Three-index conditions on a few orbitals: triplet SiNSi⁻ with Si–N at 2.8 Å, (10e, 10o)

The model geometry, chosen for the triplet, is linear, with these bond lengths in Å: each Si–N 1.66. From there Si1–N and Si2–N are set to 2.8 Å, the pieces moving rigidly. H is the Coulomb Hamiltonian of 10 electrons in the 10 natural orbitals of a ³B₁g CASSCF/cc-pVDZ solution, with 13 inner orbitals (5 ag, 1 b₂g, 1 b₃g, 4 b₁u, 1 b₂u, 1 b₃u) kept full. This finite model is defined by its integrals in double precision, and its lower bounds say nothing about the continuum.

Orbitals (D2h labels; main atomic weights; outer means beyond the valence shells):
1 (ag): N 2sσ
2 (b₁u): σ(Si–N); N 2p 67%, Si 3p 32%
3 (b₂u), 4 (b₃u): π(Si–N); N 2p 51%, Si 3p 48%
5 (b₂g), 6 (b₃g): nonbonding π; Si 3p 99%
7 (b₂u), 8 (b₃u): π*(Si–N); Si 3p 51%, N 2p 48%
9 (b₁u): σ*(Si–N); Si 3p 62%, N 2p 32%
10 (ag): partly outer σ

The determinant Φ with occupations |2222110000⟩ and unpaired spins up lies at −631.7716 hartree. E is H's lowest triplet eigenvalue, in millihartree (mEh) from there, and −E will be called the correlation energy. On which orbitals must T1 and T2′ be imposed to mend the DQG lower bound?

Energy bounds are rounded outwards (lower ones down, upper ones up). The gaps and percentages that follow come from the printed numbers.

⟨H⟩ is linear in the one- and two-electron density matrices (the moments), so its minimum under conditions that every state obeys is a lower bound, here certified in interval arithmetic. The minimizing moments are called the optimum. With annihilators a, occupations n = a†a and their total N, ⟨B†B⟩ ≥ 0 for any linear combination B of monomials aa (D), a†a† (Q) or a†a (G). For aaa (T1) or a†aa (T2), the three-electron terms cancel in ⟨B†B + BB†⟩ ≥ 0. T2′ is ⟨B†B + CC†⟩ ≥ 0, where C is of type a†aa and B adds single annihilators to it. With S_z = S = 1, the sum rules are ⟨X(N↑ − 6)⟩ = ⟨X(N↓ − 4)⟩ = ⟨XS₊⟩ = 0 for X = 1 or a†a.

Full CI (3,748 ³B₁g functions) gives a state Ψ with the leading weights |2222110000⟩ 0.222, |2212111000⟩ 0.123, |2221110100⟩ 0.123, |2211111100⟩ 0.117, |2202112000⟩ 0.081, |2220110200⟩ 0.081 and occupations 1.978, 1.855, 1.279, 1.279, 1.000, 1.000, 0.721, 0.721, 0.142, 0.025. With such a weight, Φ may lie well above the Hartree–Fock determinant, which would make relative gaps look smaller. Another triplet lies only about 9.9 mEh higher, so an optimum may resemble a mixture of states more than Ψ. Ψ proves E ≤ −403.01 and is numerically exact, so a lower bound's gap to that is its own slack. DQG gives E ≥ −429.3 in 1.4 s, a gap of 26.29 mEh, or 6.5% of the correlation energy.

Restricted to k orbitals, T1 and T2′ are matrices with one row for each operator, or C(2k,3) + 2k C(2k,2) + 2k rows. The DQG optimum, with (uncertified) occupations 1.965, 1.828, 1.342, 1.342, 0.996, 0.996, 0.673, 0.673, 0.143, 0.043, violates them by over 10⁻⁵ on 16 of the 45 pairs, 77 of the 120 triples and 181 of the 210 quadruples of orbitals. An eigenvalue is the least value of a condition's mean square over B with coefficients of norm 1. Each line below adds the conditions on one of the most violated sets to DQG, or on all sets of a size at once, as separate matrices.
orbitals | rows | lowest eigenvalue | E ≥ | DQG gap closed
{3,7} | 32 | −0.0059 | −429.3 | 0%
{4,8} | 32 | −0.0059 | −429.3 | 0%
{2,5,9} | 116 | −0.030 | −429.1 | 0.8%
{2,6,9} | 116 | −0.030 | −429.1 | 0.8%
{3,5,7} | 116 | −0.017 | −429.3 | 0%
{3,4,7,8} | 288 | −0.034 | −429.1 | 0.8%
{2,3,7,9} | 288 | −0.031 | −427.6 | 6.5%
{2,4,8,9} | 288 | −0.031 | −427.6 | 6.5%
{2,5,6,9} | 288 | −0.031 | −428.8 | 1.9%
all pairs | 1440 | – | −429.1 | 0.8%

Now grow the best of those quadruples, 2 [σ(Si–N)], 4 [π(Si–N)], 8 [π*(Si–N)] and 9 [σ*(Si–N)], by adding each time the orbital that exposes the lowest eigenvalue. The DQG optimum violates T1 on the set. For B = a₉↑a₄↑a₂↑ (braces are anticommutators), {B†, B} = n₂↑n₄↑n₉↑ + (1−n₂↑)(1−n₄↑)(1−n₉↑) = 1 − n₂↑ − n₄↑ − n₉↑ + n₂↑n₄↑ + n₂↑n₉↑ + n₄↑n₉↑ has the mean 0.012 in Ψ, but −0.005 in that optimum.
The DQG optimum violates T2′ on the set. Take B₁ = a†₈↓a₉↑a₄↑ and B₂ = a†₉↓a₉↑a₂↑.
rounded mean of | Ψ | DQG
{B₁†, B₁} = n₄↑(1−n₈↓)n₉↑ + (1−n₄↑)n₈↓(1−n₉↑) = n₈↓ − n₄↑n₈↓ + n₄↑n₉↑ − n₈↓n₉↑ | 0.237 | 0.182
{B₂†, B₂} = n₂↑n₉↑(1−n₉↓) + (1−n₂↑)(1−n₉↑)n₉↓ | 0.033 | 0.003
{B₁†, B₂} = −[n₉↑ + (1−n₉↑)]a†₄↑a†₉↓a₈↓a₂↑ = −a†₄↑a†₉↓a₈↓a₂↑ | −0.061 | −0.057
In the last column the cross term's size exceeds the Cauchy–Schwarz limit √(0.182×0.003) = 0.023. For B = B₁ + 3B₂, ⟨B†B + BB†⟩ = 0.182 + 9×0.003 − 6×0.057 = −0.133, against 0.168 in Ψ. With 288 rows on {2,4,8,9} (1.5 s), E ≥ −427.6: 6.5% of the DQG gap is closed.

Adding orbital 1, 3, 5, 6, 7 or 10 would expose an eigenvalue of −0.0037, −0.014, −0.020, −0.020, −0.011 or −0.0071, so 6 [nonbonding π] is next. The previous optimum violates T1 on the enlarged set. Take B₁ = a₆↓a₂↓a₂↑ and B₂ = a₉↓a₆↑a₂↓.
rounded mean of | Ψ | optimum
{B₁†, B₁} = n₂↑n₂↓n₆↓ + (1−n₂↑)(1−n₂↓)(1−n₆↓) = 1 − n₂↑ − n₂↓ − n₆↓ + n₂↑n₂↓ + n₂↑n₆↓ + n₂↓n₆↓ | 0.138 | 0.200
{B₂†, B₂} = n₂↓n₆↑n₉↓ + (1−n₂↓)(1−n₆↑)(1−n₉↓) | 0.022 | 0.000
{B₁†, B₂} = −[n₂↓ + (1−n₂↓)]a†₂↑a†₆↓a₉↓a₆↑ = −a†₂↑a†₆↓a₉↓a₆↑ | −0.052 | −0.047
In the last column B₂ has a mean square of about zero, which by Cauchy–Schwarz leaves no room for such a cross term. For B = B₁ + 3B₂, ⟨B†B + BB†⟩ = 0.200 + 9×0.000 − 6×0.047 = −0.082, against 0.024 in Ψ.
The previous optimum violates T2′ on the enlarged set. Take B₁ = a†₆↓a₂↓a₂↑, B₂ = a†₆↓a₉↑a₂↓, B₃ = a†₆↑a₉↑a₂↑ and B₄ = a†₆↓a₉↓a₂↑.
rounded mean of | Ψ | optimum
{B₁†, B₁} = n₂↑n₂↓(1−n₆↓) + (1−n₂↑)(1−n₂↓)n₆↓ = n₆↓ + n₂↑n₂↓ − n₂↑n₆↓ − n₂↓n₆↓ | 0.795 | 0.726
{B₂†, B₂} = n₂↓(1−n₆↓)n₉↑ + (1−n₂↓)n₆↓(1−n₉↑) | 0.019 | 0.023
{B₃†, B₃} = n₂↑(1−n₆↑)n₉↑ + (1−n₂↑)n₆↑(1−n₉↑) | 0.023 | 0.012
{B₄†, B₄} = n₂↑(1−n₆↓)n₉↓ + (1−n₂↑)n₆↓(1−n₉↓) | 0.017 | 0.011
{B₁†, B₂} = −[n₂↓(1−n₆↓) − (1−n₂↓)n₆↓]a†₂↑a₉↑ = −(n₂↓ − n₆↓)a†₂↑a₉↑ | 0.079 | 0.052
{B₁†, B₃} = [n₂↑ + (1−n₂↑)]a†₂↓a†₆↑a₉↑a₆↓ = a†₂↓a†₆↑a₉↑a₆↓ | 0.072 | 0.068
{B₁†, B₄} = [n₂↑(1−n₆↓) − (1−n₂↑)n₆↓]a†₂↓a₉↓ = (n₂↑ − n₆↓)a†₂↓a₉↓ | 0.076 | 0.048
{B₂†, B₃} = −[n₉↑ + (1−n₉↑)]a†₂↓a†₆↑a₆↓a₂↑ = −a†₂↓a†₆↑a₆↓a₂↑ | 0.006 | −0.002
{B₂†, B₄} = [(1−n₆↓) + n₆↓]a†₂↓a†₉↑a₉↓a₂↑ = a†₂↓a†₉↑a₉↓a₂↑ | 0.004 | −0.009
{B₃†, B₄} = −[n₂↑ + (1−n₂↑)]a†₆↓a†₉↑a₉↓a₆↑ = −a†₆↓a†₉↑a₉↓a₆↑ | 0.005 | −0.003
For B = B₁ − 3B₂ − 4B₃ − 4B₄, the last column gives ⟨B†B + BB†⟩ = 0.726 + 9×0.023 + 16×0.012 + 16×0.011 − 6×0.052 − 8×0.068 − 8×0.048 − 24×0.002 − 24×0.009 − 32×0.003 = −0.299, against 0.348 in Ψ. With 580 rows on {2,4,6,8,9} (1.8 s), E ≥ −427.4: 7.2% of the DQG gap is closed.

Adding orbital 1, 3, 5, 7 or 10 would expose an eigenvalue of −0.0044, −0.014, −0.027, −0.011 or −0.0078, so 5 [nonbonding π] is next. The previous optimum violates T1 on the enlarged set. Take B₁ = a₅↓a₂↓a₂↑ and B₂ = a₉↓a₅↑a₂↓.
rounded mean of | Ψ | optimum
{B₁†, B₁} = n₂↑n₂↓n₅↓ + (1−n₂↑)(1−n₂↓)(1−n₅↓) = 1 − n₂↑ − n₂↓ − n₅↓ + n₂↑n₂↓ + n₂↑n₅↓ + n₂↓n₅↓ | 0.138 | 0.180
{B₂†, B₂} = n₂↓n₅↑n₉↓ + (1−n₂↓)(1−n₅↑)(1−n₉↓) | 0.022 | −0.001
{B₁†, B₂} = −[n₂↓ + (1−n₂↓)]a†₂↑a†₅↓a₉↓a₅↑ = −a†₂↑a†₅↓a₉↓a₅↑ | −0.052 | −0.053
The last column's −0.001 for B₂ is already impossible, and the cross term makes it worse. For B = B₁ + 3B₂, ⟨B†B + BB†⟩ = 0.180 − 9×0.001 − 6×0.053 = −0.147, against 0.024 in Ψ.
The previous optimum violates T2′ on the enlarged set. Take B₁ = a†₅↑a₂↓a₂↑ and B₂ = a†₅↓a₉↓a₂↓.
rounded mean of | Ψ | optimum
{B₁†, B₁} = n₂↑n₂↓(1−n₅↑) + (1−n₂↑)(1−n₂↓)n₅↑ = n₅↑ + n₂↑n₂↓ − n₂↑n₅↑ − n₂↓n₅↑ | 0.138 | 0.192
{B₂†, B₂} = n₂↓(1−n₅↓)n₉↓ + (1−n₂↓)n₅↓(1−n₉↓) | 0.022 | 0.001
{B₁†, B₂} = −[n₂↓ + (1−n₂↓)]a†₂↑a†₅↓a₉↓a₅↑ = −a†₂↑a†₅↓a₉↓a₅↑ | −0.052 | −0.053
In the last column the cross term's size exceeds the Cauchy–Schwarz limit √(0.192×0.001) = 0.014. For B = B₁ + 3B₂, ⟨B†B + BB†⟩ = 0.192 + 9×0.001 − 6×0.053 = −0.117, against 0.024 in Ψ. With 1,024 rows on {2,4,5,6,8,9} (2.4 s), E ≥ −426.7: 9.9% of the DQG gap is closed.

Adding orbital 1, 3, 7 or 10 would expose an eigenvalue of −0.0081, −0.026, −0.025 or −0.015, so 3 [π(Si–N)] is next. With 1,652 rows on {2,3,4,5,6,8,9} (3.3 s), E ≥ −426.1: 12% of the DQG gap is closed.

Adding orbital 1, 7 or 10 would expose an eigenvalue of −0.0092, −0.041 or −0.015, so 7 [π*(Si–N)] is next. With 2,496 rows on {2,3,4,5,6,7,8,9} (6.2 s), E ≥ −422.13: 27% of the DQG gap is closed.

Adding orbital 1 or 10 would expose an eigenvalue of −0.010 or −0.016, so 10 [partly outer σ] is next. With 3,588 rows on {2,3,4,5,6,7,8,9,10} (10 s), E ≥ −418.02: 43% of the DQG gap is closed.

Orbital 1 [N 2sσ] comes last. With 4,960 rows on {1,2,3,4,5,6,7,8,9,10} (22 s), E ≥ −405.77: 90% of the DQG gap is closed, and 2.76 mEh (0.68% of the correlation energy) is left.